Band minimum with Rashba spin–orbit coupling, in a rectangular lattice with plane group p2mg

A spin-½ particle in the infinite plane has H = p² + 1.5 p₁σy − 1.5 p₂σx + V, where p₁ and p₂ are the components of −i∇ along ∇x and across it (on the side of ∇y), and

V = 0.5 C₁ − 0.4 C₂
C₁ = cos y
C₂ = sin x sin 2y

The coordinates are the phases bᵢ·r of the cell's reciprocal basis, so ∇² = ∂x² + 0.5∂y², with energies in units of ħ²b₁²/2m. Reciprocal vectors G = (h, j) have integer entries, and |G|² = h² + 0.5j². Bound its least energy E₁ over all Bloch vectors.

Bounds are rounded outwards (lower ones down, upper ones up), and squared distances are rounded up. Percentages come from the printed numbers.

Term by term V ≥ −(0.5×1 + 0.4×1) = −0.9, and subdividing the cell proves V ≥ v = −0.786. First bound E₀, the least energy of p² + V, whose eigenfunction is positive and so fully symmetric.

function | t = p² | mean square
f₁ = 1 | 0 | 1
f₂ = cos y | 0.5 | 1/2
f₃ = sin x sin y | 1.5 | 1/4
f₄ = cos 2y | 2 | 1/2
f₅ = sin x sin 2y | 3 | 1/4
f₆ = sin x sin 3y | 5.5 | 1/4

C₁f₁ = f₂
C₂f₁ = f₅
Vf₁ = 0.5 f₂ − 0.4 f₅
C₁f₂ = (1/2) f₁ + (1/2) f₄
C₂f₂ = (1/2) f₃ + (1/2) f₆
Vf₂ = 0.25 f₁ − 0.2 f₃ + 0.25 f₄ − 0.2 f₆

Orthogonal to f₁ and f₂, p² + V ≥ t + v ≥ 1.5 − 0.786 = 0.714. So E = −0.212 is a lower bound if the Schur complement of p² + V − E on f₁ and f₂ is nonnegative. Each other function lowers that by at most the product of its couplings over t + v − E, which leaves [[a, b], [b, c]], with
a = 0.212 − 0.04/2.426 ≥ 0.1955
c = 0.356 − 0.01/0.926 − 0.03125/1.426 − 0.01/4.926 ≥ 0.3212
b = 0.25
As a > 0 and ac ≥ b², E₀ ≥ −0.212. From above, f₁ + u f₂ has energy (0.5 u + 0.25 u²)/(1 + 0.5 u²), and u = −0.73 gives E₀ ≤ −0.183. More functions give −0.2040 ≤ E₀ ≤ −0.2039.

Without V the least energy is min [p² − 1.5 |p|] = −0.5625, so E₁ ≥ −1.349. Multiplying the minimizing spinor plane wave by that eigenfunction gives E₁ ≤ E₀ − 0.5625 ≤ −0.766. Completing squares, H = (p₁ + 0.75σy)² + (p₂ − 0.75σx)² − 1.125 + V. A gauge field, even a matrix one, can't bring the kinetic energy below that of the spinor's modulus, so this diamagnetic inequality gives E₁ ≥ E₀ − 1.125 ≥ −1.329. Or give a share s of p² to the spin terms and the rest to V, and add the two parts' least energies. These rows include the best of s = 0.1, 0.2, …, 0.9:

s | spin part ≥ | lattice part ≥ | E₁ ≥
0.7 | −0.804 | −0.363 | −1.167
0.9 | −0.625 | −0.488 | −1.113

V's symmetries, with the spin turned to match, and time reversal leave 1/4 of the zone, a quadrilateral with corners Γ = (0, 0), Y = (0, 1/2), X = (1/2, 0) and S = (1/2, 1/2). Keep 86 spinor waves, and use H ≥ p² − 1.5 |p| − 0.786 on the rest, with |p| ≥ |G| − max |k|, in a Schur complement at energy 0.4, to get a lower matrix. Cut the domain into cells, and let μ be the lower matrix's least eigenvalue at k, which is at most the lowest band there. For any point c, μ − |k − c|² is concave in k, so its least value at the corners bounds the whole cell. With rounded entries, eight triangles give E₁ ≥ −0.935:

corners | μ there | c | squared distance to c | least difference
Γ, Y, (1/4, 1/4) | −0.842, −0.841, −0.914 | (0.21, 0.25) | 0.076, 0.076, 0.002 | −0.918
Γ, (1/4, 0), (1/4, 1/4) | −0.842, −0.914, −0.914 | (0.25, 0.12) | 0.070, 0.008, 0.009 | −0.923
(1/4, 0), (3/8, 1/8), (1/4, 1/4) | −0.914, −0.919, −0.914 | (0.3, 0.12) | 0.010, 0.006, 0.011 | −0.925
(1/4, 0), X, (3/8, 1/8) | −0.914, −0.905, −0.919 | (0.36, 0.01) | 0.013, 0.020, 0.007 | −0.927
(1/4, 1/4), Y, (1/4, 1/2) | −0.914, −0.841, −0.914 | (0.25, 0.38) | 0.009, 0.070, 0.008 | −0.923
(1/4, 1/4), (1/4, 1/2), S | −0.914, −0.914, −0.904 | (0.36, 0.38) | 0.021, 0.020, 0.027 | −0.935
(1/4, 1/4), X, (1/2, 1/4) | −0.914, −0.905, −0.904 | (0.36, 0.14) | 0.019, 0.030, 0.026 | −0.935
(1/4, 1/4), (1/2, 1/4), S | −0.914, −0.904, −0.904 | (0.36, 0.36) | 0.019, 0.026, 0.030 | −0.934

Ritz's value at (11/32, 1/2), found by the bisection below, gives E₁ ≤ −0.91926. The slack is the distance to the best upper bound, as a share of E₀ − E₁ ≈ 0.715. Now bisect the worst cell repeatedly, each half keeping its parent's bound if that is better. Here the corner values and distances aren't rounded.

method | E₁ ≥ | slack | time
diamagnetic | −1.329 | 57% | –
sharing, s = 0.9 | −1.113 | 27% | –
two triangles | −0.971 | 7.2% | 9 ms
eight triangles | −0.933 | 1.9% | 52 ms
30 triangles | −0.9211 | 0.26% | 0.2 s
120 triangles | −0.91977 | 0.071% | 0.9 s

So −0.91977 ≤ E₁ ≤ −0.91926. At Γ the band is at least −0.842, so the minimum isn't there. The spin terms gain between 1.27 and 1.28 times what they do without V. At other couplings:

spin–orbit terms times | E₀ − E₁ | without V | a near-best k
0.5 | [0.215, 0.216] | 0.141 | (0.31, 0.50)
1 | [0.715, 0.716] | 0.563 | (0.34, 0.50)
1.5 | [1.474, 1.475] | 1.266 | (0, 0.25)